Sharing the kinetic energy among the terms of the potential −2/√r + 0.5r² + 4r⁴ + r⁶

In the continuum in three dimensions, H = −∇² + V(r) (ħ = 1, mass ½), with V(r) = −2/√r + 0.5r² + 4r⁴ + r⁶. Bound the lowest level E for ℓ = 0, ℓ = 4 and ℓ = 6 by splitting H into four one-term problems. Errors, in brackets, are relative to the kinetic energy.

Bounds are rounded outwards (lower ones down, upper ones up), and the scaled levels ε are rounded down. Errors come from the printed numbers.

Give each term a share x of T = −∇². The lowest level of a sum is at least the sum of the lowest levels, which by scaling are 2^(4/3) ε/x^(1/3) for −2/√r, √0.5 √x ε for 0.5r², 4^(1/3) x^(2/3) ε for 4r⁴ and x^(3/4) ε for r⁶. Each ε is the level for coefficients of unit size. It depends on λ, where the centrifugal term is (λ² − ¼)/r². For r², ε = 2 + 2λ. Validated node counts bound ε from below in the other cases. The best shares make ⟨T⟩ equal in the pieces' own ground states. Next, λ²/r² can have its own shares y, so that a piece's kinetic part is proportional to x(−d²/dr² − 1/(4r²)) + yλ²/r², and its own λ is λ√(y/x). The best y make the pieces agree on ⟨1/r²⟩ too. Moments are uncertified, as is a piece's slack, which is its energy in the true state minus its lowest level. Errors are measured from the middle of the true level's interval.

For ℓ = 0, λ = 0.5, and the true level has 4.0955 < E < 4.0956, ⟨T⟩ ≈ 4.80 and ⟨1/r²⟩ ≈ 6.08. With ε = −0.438042, 3, 3.79967 and 4.33859, equal shares give −1.752 + 1.061 + 2.394 + 1.534, or E ≥ 3.23 (18%), and ⟨T⟩ ≈ 2.34, 2.12, 6.38 and 4.60. Shares 0.146, 0.049, 0.592 and 0.213 give −2.096 + 0.470 + 4.253 + 1.360, or E ≥ 3.98 (2.4%), with ⟨T⟩ ≈ 4.79, 4.79, 4.79 and 4.79, and ⟨1/r²⟩ ≈ 8.49, 6.39, 5.78 and 5.44. With both kinds of share:
term | x | y | own λ | ε | level | ⟨1/r²⟩ | share of slack
−2/√r | 0.09 | 0.256 | 0.84327 | −0.366842 | −2.0627 | 6.17 | 76%
0.5r² | 0.047 | 0.0527 | 0.52945 | 3.0589 | 0.4689 | 6.16 | 4%
4r⁴ | 0.623 | 0.5223 | 0.45781 | 3.67118 | 4.2509 | 6.16 | 3%
r⁶ | 0.24 | 0.169 | 0.41957 | 4.04415 | 1.3867 | 6.17 | 17%
This sums to E ≥ 4.043 (1.1%), so y removes 55% of the error. The radial function exp(−½(r/b)²) has ⟨H⟩ ≈ 1.5/b² − 2.04553/√b + 0.75b² + 15b⁴ + 13.125b⁶. At b = 0.554 that is 4.8873 − 2.7482 + 0.2302 + 1.4130 + 0.3795, so E ≤ 4.162 (1.4%). The radial function exp(−½(r/b)^2.3) has ⟨H⟩ ≈ 1.87443/b² − 2.13363/√b + 0.605741b² + 9.28902b⁴ + 6.00453b⁶. At b = 0.625 that is 4.7985 − 2.6989 + 0.2366 + 1.4174 + 0.3579, so E ≤ 4.112 (0.34%).

For ℓ = 4, λ = 4.5, and the true level has 33.11850 < E < 33.11851, ⟨T⟩ ≈ 24.3 and ⟨1/r²⟩ ≈ 0.940. With ε = −0.159171, 11, 19.3012 and 25.0415, equal shares give −0.64 + 3.89 + 12.16 + 8.85, or E ≥ 24.2 (37%), and ⟨T⟩ ≈ 0.849, 7.78, 32.4 and 26.6. Shares 0.0202, 0.0257, 0.5961 and 0.358 give −1.4727 + 1.2469 + 21.7012 + 11.5897, or E ≥ 33.065 (0.22%), with ⟨T⟩ ≈ 24.3, 24.3, 24.3 and 24.3, and ⟨1/r²⟩ ≈ 1.06, 0.980, 0.946 and 0.922. With both kinds of share:
term | x | y | own λ | ε | level | ⟨1/r²⟩
−2/√r | 0.0058 | 0.0238 | 9.1156 | −0.103673 | −1.45400 | 0.942
0.5r² | 0.018 | 0.0279 | 5.6025 | 13.2049 | 1.25273 | 0.941
4r⁴ | 0.5662 | 0.6033 | 4.6451 | 19.9588 | 21.68375 | 0.940
r⁶ | 0.41 | 0.345 | 4.1279 | 22.6919 | 11.62676 | 0.940
This sums to E ≥ 33.1092 (0.038%), so y removes 83% of the error. The radial function r⁴ exp(−½(r/b)^2.5) has ⟨H⟩ ≈ 9.48866/b² − 1.53051/√b + 1.60703b² + 47.3555b⁴ + 48.9938b⁶. At b = 0.625 that is 24.2910 − 1.9360 + 0.6277 + 7.2259 + 2.9203, so E ≤ 33.129 (0.043%).

For ℓ = 6, λ = 6.5, and the true level has 51.08110 < E < 51.08111, ⟨T⟩ ≈ 36.8 and ⟨1/r²⟩ ≈ 0.729. With ε = −0.127737, 15, 28.8151 and 38.8958, equal shares give −0.51 + 5.30 + 18.15 + 13.75, or E ≥ 36.6 (39%), and ⟨T⟩ ≈ 0.681, 10.6, 48.4 and 41.3. Shares 0.0126, 0.0208, 0.5706 and 0.396 give −1.3832 + 1.5297 + 31.4674 + 19.4166, or E ≥ 51.030 (0.14%), with ⟨T⟩ ≈ 36.6, 36.8, 36.8 and 36.8, and ⟨1/r²⟩ ≈ 0.791, 0.754, 0.734 and 0.719. With both kinds of share:
term | x | y | own λ | ε | level | ⟨1/r²⟩
−2/√r | 0.0033 | 0.0142 | 13.483 | −0.0809659 | −1.37037 | 0.728
0.5r² | 0.014 | 0.0223 | 8.2035 | 18.407 | 1.54004 | 0.728
4r⁴ | 0.5327 | 0.5775 | 6.7678 | 30.1577 | 31.45864 | 0.729
r⁶ | 0.45 | 0.386 | 6.0201 | 35.3914 | 19.44496 | 0.729
This sums to E ≥ 51.0732 (0.021%), so y removes 85% of the error. The radial function r⁶ exp(−½(r/b)^2.6) has ⟨H⟩ ≈ 14.95896/b² − 1.45763/√b + 1.89615b² + 63.4514b⁴ + 72.3803b⁶. At b = 0.638 that is 36.7502 − 1.8249 + 0.7718 + 10.5129 + 4.8814, so E ≤ 51.092 (0.030%).